Ground-state phase diagram of the Ising model on the stuffed kagome lattice

The infinite stuffed kagome lattice consists of the integer points (x, y), of type A where x and y are both even and B elsewhere, with metric R² = x² + xy + y². Each site has a spin σ = ±1, and H = Σ J σᵢσⱼ, counting each pair once, with couplings labelled by symmetry class.

class | R² | example | pairs per site
1 | 1 | (0,0) to (1,0), A–B | 3/2
1′ | 1 | (1,0) to (0,1), B–B | 3/2
3′ | 4 | (0,0) to (2,0), A–A | 3/4

Bound the ground-state energy per site, E₀, for all real J₁, J₁′ and J₃′.

With spatial averages C = ⟨σᵢσⱼ⟩, the energy per site is E = (3/2)J₁C₁ + (3/2)J₁′C₁′ + (3/4)J₃′C₃′. An inequality that holds in every state of a small cluster can be averaged over all the cluster's symmetry images. That makes it a linear constraint on these moments in any configuration, periodic or not. Below, a, b, c, … are the values on a cluster's sites, in order, and brackets give the classes of their pairs.

On the straight row a (0,0), b (1,0), c (2,0) [ab, bc in class 1; ac in 3′], ⟨(a−b+c)²⟩ = 3 − 4C₁ + 2C₃′ ≥ 1, as the sum is odd, so L₁ = 1 − 2C₁ + C₃′ ≥ 0.
On the equilateral triangle a (0,0), b (1,0), c (0,1) [ab, ac in 1; bc in 1′], (b+c−a)² ≥ 1 gives L₂ = 1 − 2C₁ + C₁′ ≥ 0.
On (0,0), (2,0), (0,2) [all pairs in class 3′], (a+b+c)² ≥ 1 gives L₃ = 1 + 3C₃′ ≥ 0.
On (1,0), (0,1), (1,1) [all pairs in class 1′], (a+b+c)² ≥ 1 gives L₄ = 1 + 3C₁′ ≥ 0.
On the sites of L₁, (a+b+c)² ≥ 1 gives L₅ = 1 + 2C₁ + C₃′ ≥ 0.
On the sites of L₂, (a+b+c)² ≥ 1 gives L₆ = 1 + 2C₁ + C₁′ ≥ 0.

These, with the obvious 1 − C₁′ ≥ 0 and 1 − C₃′ ≥ 0, enclose a polytope with 8 vertices. As E is linear, its least value at a vertex bounds E₀ from below.

vertex | k with Lₖ = 0 | C₁ | C₁′ | C₃′ | E
I | 1, 2 | 1 | 1 | 1 | (6J₁ + 6J₁′ + 3J₃′)/4
II | 2, 4 | 1/3 | −1/3 | 1 | (2J₁ − 2J₁′ + 3J₃′)/4
III | 4, 6 | −1/3 | −1/3 | 1 | (3J₃′ − 2J₁ − 2J₁′)/4
IV | 5, 6 | −1 | 1 | 1 | (6J₁′ + 3J₃′ − 6J₁)/4
V | 1, 2, 3, 4 | 1/3 | −1/3 | −1/3 | (2J₁ − 2J₁′ − J₃′)/4
VI | 3, 4, 5, 6 | −1/3 | −1/3 | −1/3 | (−2J₁ − 2J₁′ − J₃′)/4
VII | 1, 3 | 1/3 | 1 | −1/3 | (2J₁ + 6J₁′ − J₃′)/4
VIII | 3, 5 | −1/3 | 1 | −1/3 | (6J₁′ − 2J₁ − J₃′)/4

Periodic structures realize these:
I: σ = +1 everywhere.
II: σ = +1 only at (1,1), with periods (2,0), (0,2) (4-site cell).
III: σ = −1 only where x + y ≡ 0 mod 2 (4-site cell).
IV: σ = −1 on type A and σ = +1 on type B.
V: σ = −1 only at (0,0), (1,0), (0,1), (0,3), with periods (2,0), (−2,4) (8-site cell).
VI: σ = −1 only at (0,0), (1,1), (1,2), (1,3), with periods (2,0), (−2,4) (8-site cell).
VII: σ = +1 only at (0,0), with periods (2,2), (−2,4) (12-site √3×√3 cell).
VIII: σ = −1 only at (0,0), (2,0), with periods (2,2), (−2,4) (12-site √3×√3 cell).

As all 8 are realized, the bound is always exact. A realized vertex is a ground state wherever no adjacent vertex (in brackets) is lower, for example:
II: J₁ + 2J₁′ ≥ 0 (I), J₁ ≤ 0 (III), J₃′ ≤ 0 (V).
III: J₁ ≥ 0 (II), 2J₁′ ≥ J₁ (IV), J₃′ ≤ 0 (VI).
IV: J₁ ≥ 0 (I), J₁ ≥ 2J₁′ (III), J₁ ≥ 2J₁′ + J₃′ (VI), J₁ ≥ J₃′ (VIII).
V: J₁ + 2J₁′ + J₃′ ≥ 0 (I), J₃′ ≥ 0 (II), J₁ ≤ 0 (VI), J₁′ ≥ 0 (VII).
VI: J₃′ ≥ 0 (III), 2J₁′ + J₃′ ≥ J₁ (IV), J₁ ≥ 0 (V), J₁′ ≥ 0 (VIII).
VII: J₁ + J₃′ ≥ 0 (I), J₁′ ≤ 0 (V), J₁ ≤ 0 (VIII).
VIII: J₃′ ≥ J₁ (IV), J₁′ ≤ 0 (VI), J₁ ≥ 0 (VII).

The last table starts from the box in which each moment has its own range, and admits the Lₖ by cluster size. It counts the region's vertices and those that a structure realizes. The searches whose results were kept took 0.3 s.

inequalities | vertices | realized | relative volume
none | 8 | 2 | 4.05
up to 3 sites | 8 | 8 | 1.00